Cutting a C₁₂H₁₀ hydrocarbon with one square and one hexagon into fragments: lower bounds in the Hubbard model

The molecule is C₁₂H₁₀, with the SMILES C=CC1=CC(=C)C(=C)C2=C1C=C2. Its 12 carbons, numbered in that order, have one π orbital each, and the 13 bonds are 1–2–3–4–5–6, 7–8, 9–10–11–12, 3–10, 5–7, 7–9 and 9–12. The Hamiltonian is H = −t Σ hᵢⱼ + U Σ nᵢ↑nᵢ↓, where hᵢⱼ = Σσ (c†ᵢσ cⱼσ + h.c.) hops along a bond. Here t = 1 and U = 8, so energies are in units of t.

We bound E₀, the lowest energy of this finite lattice model with 12 π electrons, using interacting pieces of at most six atoms.

Bounds are rounded outwards (lower ones down, upper ones up, after a tiny safety margin that can shift even round values). Gaps and percentages come from the printed numbers.

From above, the best determinant found, which breaks spin symmetry with |n↑ − n↓| up to 0.97, gives −3.162 and a Lanczos vector of spin 0 over 853,776 determinants gives E₀ ≤ −4.095, with a hopping energy of −7.65. For a lower bound, put xᵢ = nᵢ − 1 and qᵢ = xᵢ²/2. Since Σxᵢ = 0, the on-site terms equal 8Σqᵢ. If H is cut into pieces, E₀ is at least the sum of their lowest eigenvalues, each taken over all electron numbers N and spins S (Anderson's bound).

Start with the bonds. Each term is shared equally among those of the 13 pieces that contain it. Like pieces share a row.

piece | how many | N, S | energy ≥
−h₁₂ + 8q₁ + 4q₂ | 1 | 2, 0 | −0.60556
−h₂₃ + 4q₂ + (8/3)q₃ | 5 | 2, 0 | −0.93675
−h₃,₁₀ + (8/3)(q₃ + q₁₀) | 4 | 2, 0 | −1.07037
−h₅₆ + (8/3)q₅ + 8q₆ | 2 | 2, 0 | −0.66667
−h₁₁,₁₂ + 4(q₁₁ + q₁₂) | 1 | 2, 0 | −0.82843

So E₀ ≥ −0.60556 − 5×0.93675 − 4×1.07037 − 2×0.66667 − 0.82843 = −11.73256. The pieces' ground states disagree: ⟨q₅⟩ is 0.050 in {5, 6} but 0.111 in {5, 7} (the trial state has 0.048). Moving a little of a term to the piece where it contributes the higher energy raises the sum.

The next table tunes the shares, then adds a free-electron piece that spans the whole graph (its minimum is −Σ|one-electron levels|), and then lets overlapping pieces trade terms Sᵢ·Sⱼ, xᵢxⱼ and longer hops that cancel in the sum. A piece that lies inside a larger one is dropped. A linking piece is a bond that those rings miss, with its neighbours if that makes at most six.

pieces | how many | atoms in each | equal | tuned | free piece | trades | gap/hopping energy | seconds
bonds | 13 | 2 | −11.733 | −11.384 | −9.966 | −9.966 | 77% | 2.6
stars (an atom and its neighbours) | 9 | 3–4 | −6.378 | −4.971 | −4.971 | −4.919 | 11% | 5.0
connected triples | 19 | 3 | −7.385 | −6.217 | −6.217 | −6.132 | 27% | 8.8
squares and hexagons with linking pieces | 5 | 4–6 | −5.579 | −4.914 | −4.914 | −4.806 | 9.3% | 12
connected sets of four | 29 | 4 | −7.157 | −4.789 | −4.789 | −4.597 | 6.6% | 50
bonds with all their neighbours | 7 | 5–6 | −5.880 | −4.354 | −4.354 | −4.297 | 2.6% | 46

For the bonds with all their neighbours, the three steps remove 85%, 0% and 3% of the equal shares' gap. The connected sets of four end above the squares and hexagons with linking pieces, although the latter have up to six atoms.

Here is a whole certificate on the bonds with all their neighbours, with the shares from the column “tuned” rounded. A piece's slack is its mean in the trial state less its bound.

piece | copies | N, S | energy ≥ | slack
−h₁₂ − 0.91h₂₃ − 0.46h₃₄ − 0.37h₃,₁₀ + 8q₁ + 7.89q₂ + 5.95q₃ + 1.04q₄ − 0.07q₁₀ | 1 | 4, 0 or 6, 0 | −0.989 | 0.061
−0.09h₂₃ − 0.22h₃₄ − 0.12h₃,₁₀ − 0.08h₄₅ + 0.11q₂ + 1.67q₃ + 1.52q₄ − 0.03q₅ + 0.15q₁₀ | 1 | 5, 1/2 | −0.180 | 0.030
0.01(q₃ + q₁₀) | 1 | 2, 0 or 2, 1 | −0.001 | 0.002
−0.32h₃₄ − 0.67h₄₅ − 0.61h₅₆ − 0.28h₅₇ + 0.13q₃ + 5.25q₄ + 4.57q₅ + 5.04q₆ − 0.04q₇ | 1 | 4, 0 or 6, 0 | −0.653 | 0.047
−0.51h₃,₁₀ − 0.41h₇₉ − 0.97(h₉,₁₀ + h₉,₁₂) − (h₁₀,₁₁ + h₁₁,₁₂) + 0.24q₃ − 0.11q₇ + 7.39q₉ + 7.91q₁₀ + 8q₁₁ + 7.99q₁₂ | 1 | 6, 0 | −1.532 | 0.075
−0.25h₄₅ − 0.39(h₅₆ + h₇₉) − 0.58h₅₇ − 0.7h₇₈ + 0.19q₄ + 3.45q₅ + 2.96q₆ + 5.93q₇ + 5.43q₈ − 0.1q₉ | 1 | 5, 1/2 or 7, 1/2 | −0.774 | 0.036
−0.14h₅₇ − 0.3h₇₈ − 0.2h₇₉ − 0.03(h₉,₁₀ + h₉,₁₂) + 0.01(q₅ + q₁₂) + 2.22q₇ + 2.57q₈ + 0.71q₉ | 1 | 6, 0 | −0.234 | 0.016

So E₀ ≥ −0.989 − 0.180 − 0.001 − 0.653 − 1.532 − 0.774 − 0.234 = −4.363. The slacks add up to 0.267, which is this certificate's gap up to rounding, and 28% of that lies in the piece on {3, 7, 9, 10, 11, 12}. The best entry in the table of all the cuts gives −4.297 ≤ E₀ ≤ −4.095.